When does the well e^(−r) + 10e^(−3r) first bind in the s wave? Pointwise and averaged bounds

Take H = −∇² − g v(r) (ħ = 1, mass ½) in the continuum in three dimensions, with v(r) = e^(−r) + 10e^(−3r). Bound states with ℓ = 0 appear at g = g₁, g₂, …. Write the radial function at zero energy as f/r, and bound g₁ by iterating from f₀ = 1. Compare the start 1 − e^(−3r), and the case of v multiplied by e^(−r).

Bounds are rounded outwards (lower ones down, upper ones up), and Temple's parameter ρ is rounded down. Errors and gaps come from the printed numbers.

Let h = Gf be the bounded solution of −h″ = v f with h(0) = 0. G has a positive kernel and eigenvalues 1/gⱼ, so g₁ lies between the extremes of f/Gf for any positive f (Collatz–Wielandt). Put fₙ₊₁ = Gfₙ.

v f₀ = e^(−r) + 10e^(−3r)
f₁ = 19/9 − e^(−r) − 10e^(−3r)/9
f₀/f₁ has its minimum 1/(19/9) = 9/19 ≈ 0.47368 at r = ∞, and diverges at r = 0. Indeed f₀ − (9/19)f₁ = z(9 + 10z²)/19 ≥ 0, with z = e^(−r).
v f₁ = 19e^(−r)/9 − e^(−2r) + 190e^(−3r)/9 − 100e^(−4r)/9 − 100e^(−6r)/9
f₂ = 173/54 − 19e^(−r)/9 + e^(−2r)/4 − 190e^(−3r)/81 + 25e^(−4r)/36 + 25e^(−6r)/81
f₁/f₂ has its minimum (19/9)/(173/54) = 114/173 ≈ 0.65896 at r = ∞, and has its maximum, from the slopes, (13/3)/(217/54) = 234/217 ≈ 1.0783 at r = 0. Indeed f₁ − (114/173)f₂ = z(1 − z)(3654 + 2115z + 6175z² + 1900z³ + 1900z⁴)/9342 ≥ 0, with z = e^(−r).
v f₂ = 173e^(−r)/54 − 19e^(−2r)/9 + 3487e^(−3r)/108 − 1900e^(−4r)/81 + 115e^(−5r)/36 − 1900e^(−6r)/81 + 1175e^(−7r)/162 + 250e^(−9r)/81
f₃ = 14337289/3214890 − 173e^(−r)/54 + 19e^(−2r)/36 − 3487e^(−3r)/972 + 475e^(−4r)/324 − 23e^(−5r)/180 + 475e^(−6r)/729 − 1175e^(−7r)/7938 − 250e^(−9r)/6561
f₂/f₃ has its minimum (173/54)/(14337289/3214890) = 10299555/14337289 ≈ 0.71838 at r = ∞, and has its maximum, from the slopes, (217/54)/(26305/5103) = 41013/52610 ≈ 0.77957 at r = 0. Then f₄ is found in the same way, but not written out.

G is symmetric, so aᵢ₊ⱼ = ∫₀^∞ v fᵢ fⱼ dr depends only on i + j, and each aₖ/aₖ₊₁ is a Rayleigh quotient above g₁.
a₀ = 1 + 10/3 = 13/3 ≈ 4.333333
a₁ = 19/9 − 1/2 + 190/27 − 25/9 − 50/27 = 217/54 ≈ 4.018519, a₀/a₁ = 234/217 ≈ 1.078341
a₂ = 173/54 − 19/18 + 3487/324 − 475/81 + 23/36 − 950/243 + 1175/1134 + 250/729 = 26305/5103 ≈ 5.154811, a₁/a₂ = 41013/52610 ≈ 0.7795666
a₃ = 5063801/734832 ≈ 6.891100, a₂/a₃ = 3787920/5063801 ≈ 0.7480389
a₄ ≈ 9.286079, a₃/a₄ ≈ 0.7420893

Temple's inequality needs a number ρ ≤ g₂. Here Tr G = ∫ r v dr = 19/9 ≈ 2.1111, so g₁ ≤ a₁/a₂ ≤ 0.7796 gives g₂ ≥ 1/(19/9 − 1/0.7796) ≥ 1.2. With ρ = 1.2, g₁ ≥ (ρaₖ₊₁ − aₖ)/(ρaₖ₊₂ − aₖ₊₁) if the numerator is positive, and k = 0 gives about 0.488889/2.16725. The row for fₙ gives the extremes of fₙ₋₁/fₙ, and then Temple's lower and Rayleigh's upper bound from the unrounded moments up to a₂ₙ, each pair with its relative gap.

iterate | least ratio | greatest | gap/g₁ | Temple | Rayleigh | gap/g₁
f₁ | 0.473 | none | open | 0.225 | 0.780 | 75%
f₂ | 0.658 | 1.079 | 57% | 0.7324 | 0.7421 | 1.3%
f₃ | 0.718 | 0.780 | 8.4% | 0.74004 | 0.740513 | 0.064%
f₄ | 0.7348 | 0.7481 | 1.8% | 0.740405 | 0.7404304 | 0.0034%

A validated node count gives 0.74042561 < g₁ < 0.74042562, and g₂ ≈ 3.177. Measured from the middle of that interval, the last step divided the least ratio's error by 4.0 and Rayleigh's by 18. Knowing g₂ ≥ 3.17 would raise Temple's bound at f₂ to 0.74027, and cut its error from 1.1% to 0.021%.

Starting instead from f₀ = 1 − e^(−3r):
v f₀ = e^(−r) + 10e^(−3r) − e^(−4r) − 10e^(−6r)
f₁ = 85/48 − e^(−r) − 10e^(−3r)/9 + e^(−4r)/16 + 5e^(−6r)/18
f₀/f₁ has its minimum 1/(85/48) = 48/85 ≈ 0.56471 at r = ∞, and has its maximum, from the slopes, 3/(29/12) = 36/29 ≈ 1.2414 at r = 0. Indeed f₀ − (48/85)f₁ = z(1 − z)(144 + 144z + 49z² + 40z³ + 40z⁴)/255 ≥ 0, with z = e^(−r).
v f₁ = 85e^(−r)/48 − e^(−2r) + 425e^(−3r)/24 − 100e^(−4r)/9 + e^(−5r)/16 − 100e^(−6r)/9 + 65e^(−7r)/72 + 25e^(−9r)/9
f₂ = 2268781/893025 − 85e^(−r)/48 + e^(−2r)/4 − 425e^(−3r)/216 + 25e^(−4r)/36 − e^(−5r)/400 + 25e^(−6r)/81 − 65e^(−7r)/3528 − 25e^(−9r)/729
f₁/f₂ has its minimum (85/48)/(2268781/893025) = 25302375/36300496 ≈ 0.69703 at r = ∞, and has its maximum, from the slopes, (29/12)/(33953/11340) = 27405/33953 ≈ 0.80715 at r = 0. Indeed f₁ − (25302375/36300496)f₂ = z(1 − z)(1224834201 + 313948701z + 1674875591z² − 528657445z³ − 519548590z⁴ − 192078750z⁵ − 124950000z⁶ − 124950000z⁷)/5227271424 ≥ 0, with z = e^(−r).
a₀ = 1 + 10/3 − 1/2 − 10/3 + 1/7 + 10/9 = 221/126 ≈ 1.753968
a₁ = 831827/362880 ≈ 2.292292, a₀/a₁ = 37440/48931 ≈ 0.7651591
a₂ = 35875115/11675664 ≈ 3.072640, a₁/a₂ ≈ 0.7460334
So a₁/a₂ gives g₁ ≤ 0.7461, an error of 0.77% instead of 5.3%, and f₁/f₂ lies between 0.697 and 0.808, a gap of 15% instead of 57%.

For v multiplied by e^(−r), from f₀ = 1:
v f₀ = e^(−2r) + 10e^(−4r)
f₁ = 7/8 − e^(−2r)/4 − 5e^(−4r)/8
f₀/f₁ has its minimum 1/(7/8) = 8/7 ≈ 1.1429 at r = ∞, and diverges at r = 0. Indeed f₀ − (8/7)f₁ = z²(2 + 5z²)/7 ≥ 0, with z = e^(−r).
v f₁ = 7e^(−2r)/8 + 17e^(−4r)/2 − 25e^(−6r)/8 − 25e^(−8r)/4
f₂ = 1303/2304 − 7e^(−2r)/32 − 17e^(−4r)/32 + 25e^(−6r)/288 + 25e^(−8r)/256
f₁/f₂ has its minimum (7/8)/(1303/2304) = 2016/1303 ≈ 1.5472 at r = ∞, and has its maximum, from the slopes, 3/(121/96) = 288/121 ≈ 2.3802 at r = 0. Indeed f₁ − (2016/1303)f₂ = z²(1 − z²)(922 + 2975z² + 1575z⁴)/10424 ≥ 0, with z = e^(−r).
a₀ = 1/2 + 5/2 = 3
a₁ = 7/16 + 17/8 − 25/48 − 25/32 = 121/96 ≈ 1.260417, a₀/a₁ = 288/121 ≈ 2.380165
a₂ = 1303/4608 + 6263/4608 − 29/64 − 1505/2304 + 445/4608 + 125/1536 = 137/192 ≈ 0.7135417, a₁/a₂ = 242/137 ≈ 1.766423
a₃ = 1293469/3096576 ≈ 0.4177094, a₂/a₃ = 2209536/1293469 ≈ 1.708225
a₄ = 6527233/26542080 ≈ 0.2459202, a₃/a₄ = 77608140/45690631 ≈ 1.698557
Tr G = 7/8 = 0.875 and g₁ ≤ a₁/a₂ ≤ 1.767 allow ρ = 3.23. Temple's quotient at f₂ is about 0.635660/0.376613, so the moments give 1.6878 ≤ g₁ ≤ 1.6986, while f₁/f₂ lies between 1.54 and 2.39. These gaps are 0.64% and 50% of the node count's g₁ ≈ 1.696.